Delsarte–Yudin bounds for 32 axes on ℝP² with the logarithmic repulsion −ln r

N = 32 undirected axes in ℝ³ act as classical particles. Two at an angle θ have the distance r = sin θ. The energy E sums −ln r over all 496 pairs, and E₀ is its minimum.

Bounds are rounded outwards (lower ones down, upper ones up). Gaps come from the printed bounds, and shares of the gap are rounded so that they add up.

With t = cos²θ, a pair has f(t) = −½ ln(1 − t). The zonal polynomials of ℝP² are P₁ = (3t − 1)/2, P₂ = (35t² − 30t + 3)/8, P₃ = (231t³ − 315t² + 105t − 5)/16, P₄ = (6435t⁴ − 12012t³ + 6930t² − 1260t + 35)/128, P₅ = (46189t⁵ − 109395t⁴ + 90090t³ − 30030t² + 3465t − 63)/256, … By the addition theorem, each structure factor S_k = 1 + (1/16) Σ_pairs P_k(t) is a sum of squares. For h = Σ c_k P_k,
E = 512 c₀ − 16 h(1) + Σ_pairs (f − h) + 16 Σ_(k≥1) c_k S_k,
so E₀ ≥ 512 c₀ − 16 h(1) if h ≤ f and c₁, c₂, … ≥ 0.

Where should h touch f? The uniform moments are ⟨t^j⟩ = 1/3, 1/5, 1/7, 1/9, 1/11, 1/13, 1/15, … If S₁ to S_m vanished, a particle's 31 partners would have Σ t^j = 32⟨t^j⟩ − 1 = 29/3, 27/5, 25/7, 23/9, 21/11, 19/13, 17/15, … up to j = m. Rule m, the Gauss or Radau quadrature for these sums, puts w partners at each root t of a polynomial. As f's derivatives are nonnegative, its Hermite interpolant there is an h ≤ f. Each has c_k ≥ 0, and proves E₀ ≥ 16 Σ w f. The last column is the rule's own 1 + Σ w P_(m+1)(t), which no real configuration can make negative. All entries are calculated from the unrounded t and w.
m | polynomial | t (w) | f(t) | lower bound | S_(m+1)
1 | 93t − 29 | 0.312 (31) | 0.1869 | 92.6 | −10
2 | t(145t − 81) | 0 (13.7), 0.559 (17.3) | 0, 0.4089 | 113.22 | −8.0
3 | 455t² − 360t + 33 | 0.106 (19.98), 0.685 (11.02) | 0.05592, 0.5782 | 119.81 | −6.1
4 | t(693t² − 700t + 135) | 0 (8.6), 0.260 (14.56), 0.751 (7.84) | 0, 0.1502, 0.6943 | 122.139 | −4.2
5 | 3927t³ − 4725t² + 1365t − 55 | 0.048 (13.76), 0.374 (10.95), 0.781 (6.29) | 0.02456, 0.2343, 0.7598 | 122.870 | −1.8
6 | t(4719t³ − 6237t² + 2205t − 175) | 0 (5.35), 0.112 (10.61), 0.421 (9.2), 0.789 (5.84) | 0, 0.05919, 0.2732, 0.7781 | 122.9930 | 2.6
At m = 7, 6435t⁴ − 6006t³ + 630t − 35 has a root outside (0, 1). Rule 6 has S₈ = 6.2, S₉ = −4.0, S₁₀ = 1.4, S₁₁ = 0.24, S₁₂ = 0.93.

For an explicit h of degree 4, round the nodes to 0, 0.25, 0.25, 0.75, 0.75 (doubled where h is tangent). Calculated unrounded and shown to 6 decimals, f's divided differences are
order 0: 0, 0.143841, 0.143841, 0.693147, 0.693147
order 1: 0.575364, 0.666667, 1.098612, 2
order 2: 0.36521, 0.863891, 1.802775
order 3: 0.664908, 1.877768
order 4: 1.617147
h = 0.575364t + 0.36521t(t − 0.25) + 0.664908t(t − 0.25)² + 1.617147t(t − 0.25)²(t − 0.75)
= 0.449815t + 0.740258t² − 1.356525t³ + 1.617147t⁴
= 0.283883 + 0.730309 P₁ + 0.289207 P₂ + 0.115127 P₃ + 0.032167 P₄.
Here f − h = t(t − 0.25)²(t − 0.75)² f⁽⁵⁾(ξ)/120 ≥ 0, h(1) = 1.45069 and E₀ ≥ 122.13.

Rule 6 violates S₉ ≥ 0. Linear programs go further, with h ≤ f proved in interval arithmetic.
degree | k > 6 held at S_k ≈ 0 | nearest shells t (w) with w ≥ 0.01, uncertified | lower bound | next S_k ≤ −0.002 (k ≤ 22) | seconds
9 | 9 | 0.151 (8.1), 0.432 (8.59), 0.79 (5.78) | 123.0031 | S₁₀ = −3.2 | 0.05
10 | 9, 10 | 0.249 (5.2), 0.454 (7.12), 0.791 (5.69) | 123.0138 | S₁₁ = −2.3 | 0.05
11 | 9, 10, 11 | 0.331 (5.89), 0.488 (4.78), 0.792 (5.62) | 123.0210 | S₁₂ = −0.81 | 0.06
12 | 9, 10, 11, 12 | 0.354 (6.27), 0.503 (3.88), 0.793 (5.59) | 123.0226 | S₁₅ = −1.4 | 0.06
22 | 9, 10, 11, 12, 15, 18, 19, 22 | 0.36 (6.18), 0.505 (3.7), 0.793 (5.59) | 123.0228 | – | 0.09

The best of 1000 numerical descents has, numerically, the point group D2h, 12 kinds of site and the Delaunay coordinations 5 (×6), 6 (×26), with t from 4×10⁻⁵ to 0.824. Its verified energy gives 123.0228 ≤ E₀ ≤ 123.0808. Random positions average 152.20, so the correlation energy (the amount that the upper bound saves) is 29.12. Relative to the correlation energy, the gap is 105% at degree 1, 34% at 2, 11% at 3, 3.2% at 4, 0.72% at 5, 0.30% at 6, 0.27% at 9, 0.23% at 10, 0.21% at 11, 0.20% at 12 and 0.20% at 22.

Of the remaining gap of 0.0580, Σ (f − h) supplies 44.1% (all shares are uncertified, and from unrounded values). Here the trial's pairs are assigned to the relaxed optimum's nearest shell in t:
r | partners, relaxed | partners, trial | share of gap
0.455 | 5.59 | 5.81 | 42.1%
0.703 | 3.70 | 2.94 | 1.9%
0.800 | 6.18 | 6.38 | 0.1%
0.890 | 0.97 | 2.5 | under 0.1%
0.932 | 4.75 | 2.75 | under 0.1%
0.971 | 4.30 | 5.63 | under 0.1%
0.990 | 3.50 | 3 | under 0.1%
1.000 | 2.01 | 2 | under 0.1%
The S_k supply 55.9%, with 13.4% from those that the next table leaves out. Forbidding P_k at degree 22 adds the last column to the relative gap. A 0 means zero within the solvers' tolerance.
k | c_k | relaxed S_k | trial S_k | share of gap | loss
1 | 0.760 | 0 | 1.1×10⁻⁶ | under 0.1% | 366%
2 | 0.329 | 0 | 0.00026 | 2.3% | 88%
4 | 0.0694 | 0 | 0.0018 | 3.4% | 8.8%
5 | 0.0250 | 0 | 0.0075 | 5.2% | 2.5%
6 | 0.00569 | 0 | 0.086 | 13.6% | 0.44%
7 | 0 | 3.6 | 4.0 | 0% | 0
8 | 0 | 2.8 | 1.7 | 0% | 0
9 | 0.000957 | 0 | 0.39 | 10.3% | 0.069%
10 | 0.00111 | 0 | 0.25 | 7.7% | 0.049%

No slack term can exceed the gap, so a ground state has every r ≥ 0.28 (by interval bounds on the last f − h; the trial's least is 0.419) and S₁ ≤ 0.0580/(16c₁) ≤ 0.0048.